The three lowest ¹Pᵉ levels of O⁶⁺, with the repulsion screened at κ = 2

Two electrons move in continuous space around a fixed nucleus of charge 8. In atomic units,
H = p₁²/2 + p₂²/2 − 8/r₁ − 8/r₂ + exp(−2r₁₂)/r₁₂.
The ¹Pᵉ sector has L = 1, even parity and symmetry in the positions of 1 and 2. It has no s orbitals, so its continuum starts at E∞ = −8, the 2p energy of O⁷⁺. Enclose its lowest levels E₁ ≤ E₂ ≤ E₃, relative to the binding energies Bₖ = E∞ − Eₖ, taking the bound on E₄ from a homotopy.

Bounds and the final ranges are rounded outwards (lower ends down, upper ends up), but Ritz values along the path to the nearest. Gaps, shortfalls and margins come from the printed numbers, unless stated otherwise.

The start. Dropping exp(−2r₁₂)/r₁₂ leaves the hydrogenic H(0), whose lowest ¹Pᵉ levels are at least −11.556 (2p3p), −10.000 (2p4p), −9.280 (2p5p), −8.889 (2p6p), −8.654 (2p7p), −8.500 (2p8p), −8.396 (2p9p), −8.320 (2p10p), −8.265 (2p11p) and −8.223 (2p12p).

The homotopy. H(t) = H(0) + t × exp(−2r₁₂)/r₁₂ increases with t, so a lower bound on a level holds for all later t. Each step picks a t at which level j is still under the known bound ρ on level j + 1, and bounds level j by Temple's inequality, Eⱼ ≥ ⟨H⟩ − σ²/(ρ − ⟨H⟩), for a function of 107 terms with variance σ². It starts from H(0)'s level 5, and rounds each bound down:
t | known | ⟨H(t)⟩ | σ² | new
1 | E₅ ≥ −8.654 | −8.8835 | 6.98e-6 | E₄ ≥ −8.884
So the index falls from 5 to 4, and that level's Ritz value at t = 1 is −8.883.

The lowest Ritz values along the path, in the homotopy's space of 107 terms:
t | E₁ | E₂ | E₃ | E₄
0 | −11.556 | −10.000 | −9.280 | −8.889
0.25 | −11.544 | −9.995 | −9.278 | −8.888
0.5 | −11.532 | −9.991 | −9.275 | −8.886
0.75 | −11.521 | −9.986 | −9.273 | −8.885
1 | −11.509 | −9.982 | −9.271 | −8.883

Temple and Lehmann. Take the bound on E₄ as ρ = −8.884. No level lies between E₃ and ρ, so (H − E₃)(H + 8.884) ≥ 0. Any ψ with ⟨H⟩ < −8.884 and variance σ² then gives E₃ ≥ ⟨H⟩ − σ²/(−8.884 − ⟨H⟩). Temple's bound uses the third Rayleigh–Ritz function, and Lehmann's the function that maximizes the right-hand side, among
ψ = AP(Ω) exp(−4r₁ − 1.8r₂) + AP(Ω − 2) exp(−6r₁ − 6r₂) + (1 ↔ 2),
where wⱼ = xⱼ + iyⱼ, A = w₁z₂ − z₁w₂, and each P(n) is any polynomial of degree n in r₁, r₂, r₁₂ (absent for n < 0). The table gives the Ritz upper bound, that function's variance, the two lower bounds, and the gap from Lehmann to Ritz.
Ω | terms | Ritz | σ² | Temple | Lehmann | gap/B₃ | seconds
1 | 4 | −3.7 | 17.0 | – | – | – | 0.02
2 | 10 | −8.3 | 7.48 | – | – | – | 0.03
3 | 21 | −9.247 | 0.194 | −9.79 | −9.323 | 0.060 | 0.09
4 | 38 | −9.2700 | 0.00832 | −9.292 | −9.2711 | 8.7e-4 | 0.2
5 | 63 | −9.270640 | 2.21e-4 | −9.27122 | −9.270674 | 2.7e-5 | 0.4
6 | 97 | −9.2706508 | 4.46e-6 | −9.270663 | −9.2706543 | 2.8e-6 | 0.8
Up to Ω = 2 the Ritz value exceeds −8.884, so no lower bound is given. At Ω = 3, by the unrounded values, Lehmann gives up about 0.012 in ⟨H⟩ to cut σ² from 0.194 to 0.0305. Interval arithmetic certifies −9.2706543 ≤ E₃ ≤ −9.2706508, and the upper bound gives the scale B₃ ≈ 1.271.

A certificate of 10 terms:
ψ = (1 − 2.69r₂ − 0.1r₁₂ + 0.0496r₁₂² + 1.29r₂³ − 0.0102r₁₂³ − 0.324r₂⁴ + 0.00101r₂r₁₂³) A exp(−4r₁ − 1.8r₂) + (0.287r₂ + 1.71r₂²) A exp(−6r₁ − 6r₂) + (1 ↔ 2)
has ⟨H⟩ ≈ −9.268205 and σ² ≈ 0.00125. Subtracting 0.00125/0.384205 gives E₃ ≥ −9.27146, which is 6.4e-4 B₃ short of the upper bound. Refitting without each term in turn, with unrounded coefficients, multiplies the shortfall by 16, 160, 2.7, 1.7, 860, 1.3, 940, 1.1, 1.2, 1.6.

Uncertified moments of three trial functions for E₃, where a cusp is the mean logarithmic slope of ψ/A at contact:
function | Ritz, Ω = 3 | Lehmann, Ω = 3 | Ritz, Ω = 6
⟨r₁⟩ = ⟨r₂⟩ | 2.357 | 2.260 | 2.611
⟨r₁₂⟩ | 4.157 | 3.971 | 4.654
⟨1/r₁₂⟩ | 0.3123 | 0.3407 | 0.2732
cusp in r₁ (Kato's value: −4) | −4.191 | −4.024 | −4.000

Level 2. The lower bound on E₃, rounded down, now serves as ρ = −9.271, with
ψ = AP(Ω) exp(−4r₁ − 2.3r₂) + AP(Ω − 2) exp(−6r₁ − 6r₂) + (1 ↔ 2).
Ω | terms | Ritz | σ² | Temple | Lehmann | gap/B₂ | seconds
1 | 4 | −8.9 | 9.26 | – | – | – | 0.02
2 | 10 | −9.946 | 0.267 | −10.35 | −10.07 | 0.063 | 0.03
3 | 21 | −9.9806 | 0.0112 | −9.997 | −9.9821 | 7.6e-4 | 0.07
4 | 38 | −9.981522 | 3.41e-4 | −9.98201 | −9.981559 | 1.9e-5 | 0.1
5 | 63 | −9.98153654 | 4.04e-6 | −9.9815423 | −9.9815389 | 1.2e-6 | 0.4
Up to Ω = 1 the Ritz value exceeds −9.271, so no lower bound is given. At Ω = 2, by the unrounded values, Lehmann gives up about 0.020 in ⟨H⟩ to cut σ² from 0.267 to 0.0901. So −9.9815389 ≤ E₂ ≤ −9.98153654, and the upper bound gives the scale B₂ ≈ 1.982.

A certificate of 9 terms:
ψ = (1 − 1.666r₂ − 0.04435r₁₂ + 0.4063r₂² + 0.006908r₁r₂ − 0.008238r₁r₁₂ + 0.01813r₁₂² − 0.002226r₁₂³ + 0.06452r₂⁴) A exp(−4r₁ − 2.3r₂) + (1 ↔ 2)
has ⟨H⟩ ≈ −9.981298 and σ² ≈ 3.61e-4. Subtracting 3.61e-4/0.710298 gives E₂ ≥ −9.98181, which is 1.4e-4 B₂ short of the upper bound. Refitted without each term in turn, the shortfall grows by factors of 84, 100, 4.5, 32, 1.2, 1.2, 2.1, 1.3, 370.

What mattered for E₂. With the space at Ω = 4 restricted in one way at a time, the unrounded bounds lie this far from the unrounded Ritz value at Ω = 5, in units of B₂:
restriction | terms | Ritz above | Lehmann below
full space | 38 | 7.1e-6 | 1.1e-5
without exp(−6r₁ − 6r₂) | 35 | 1.4e-5 | 2.6e-5
no r₁₂ in P | 17 | 4.0e-5 | 9.6e-4
even powers of r₁₂ in P | 24 | 1.5e-5 | 4.6e-4
P linear in r₁₂ | 28 | 9.5e-6 | 1.2e-4
P quadratic in r₁₂ | 34 | 7.2e-6 | 2.1e-5

Level 1. The lower bound on E₂, rounded down, now serves as ρ = −9.99, with
ψ = AP(Ω) exp(−4r₁ − 3r₂) + AP(Ω − 2) exp(−6r₁ − 6r₂) + (1 ↔ 2).
Ω | terms | Ritz | σ² | Temple | Lehmann | gap/B₁ | seconds
0 | 1 | −10.788 | 7.64 | −20.4 | −20.4 | 2.7 | 0.02
1 | 4 | −11.492 | 0.195 | −11.63 | −11.534 | 0.012 | 0.02
2 | 10 | −11.50925 | 0.00308 | −11.5113 | −11.50967 | 1.2e-4 | 0.04
3 | 21 | −11.509452 | 9.10e-5 | −11.509512 | −11.509468 | 4.6e-6 | 0.1
4 | 38 | −11.5094542 | 2.85e-6 | −11.5094561 | −11.5094556 | 4.0e-7 | 0.2
So −11.5094556 ≤ E₁ ≤ −11.5094542, and the upper bound gives the scale B₁ ≈ 3.509.

A certificate of 8 terms:
ψ = (1 + r₁ + 0.32r₁₂ + 1.6r₂² − 0.5r₁r₂ + 0.25r₁r₁₂ + 0.26r₂³ − 0.03r₂r₁₂²) A exp(−4r₁ − 3r₂) + (1 ↔ 2)
has ⟨H⟩ ≈ −11.509163 and σ² ≈ 6.85e-4. Subtracting 6.85e-4/1.519163 gives E₁ ≥ −11.50962, which is 4.7e-5 B₁ short of the upper bound. Refitted without each term in turn, the shortfall grows by factors of 2.4, 2.4, 6.7, 15, 3.1, 2.9, 3.7, 3.2.

Where the slack in E₁ is. By quadrature, each range of the larger distance holds these shares of the Ritz function's probability and variance:
max(r₁, r₂) | probability at Ω = 3 | σ² at Ω = 2 | σ² at Ω = 3
below 0.2 | < 0.1% | 0.8% | 2.1%
0.2 to 0.7 | 0.7% | 51.5% | 57.3%
0.7 to 2 | 76.8% | 32.5% | 31.8%
2 to 4 | 22.5% | 14.8% | 7.8%
above 4 | < 0.1% | 0.4% | 1.0%

What the starting level buys:
start at t = 0 | steps in t | E₄ ≥ | margin over E₃'s upper bound, in B₃
E₄ ≥ −8.889 | none | −8.889 | 0.30
E₅ ≥ −8.654 | 1 | −8.884 | 0.30
E₆ ≥ −8.5 | 1, 1 | −8.884 | 0.30
E₇ ≥ −8.396 | 1, 1, 1 | −8.884 | 0.30
E₈ ≥ −8.32 | 1, 1, 1, 1 | −8.884 | 0.30
E₉ ≥ −8.265 | 1, 1, 1, 1, 1 | −8.884 | 0.30
E₁₀ ≥ −8.223 | 1, 1, 1, 1, 1, 1 | −8.884 | 0.30

What follows. One unit of energy is about 27.211 eV, and the approximate values come from the lower ends. The last 2 columns show how far each lower bound falls short of the best upper one, divided by that level's scale.
k | Bₖ | ≈ Bₖ in eV | H(0) | Lehmann
1 | 3.5094542 to 3.5094556 | 95.5 | 0.013 | 4.0e-7
2 | 1.98153654 to 1.98153890 | 53.9 | 0.0093 | 1.2e-6
3 | 1.2706508 to 1.2706543 | 34.6 | 0.0074 | 2.8e-6
The fourth ¹Pᵉ level is bound by at most 0.89.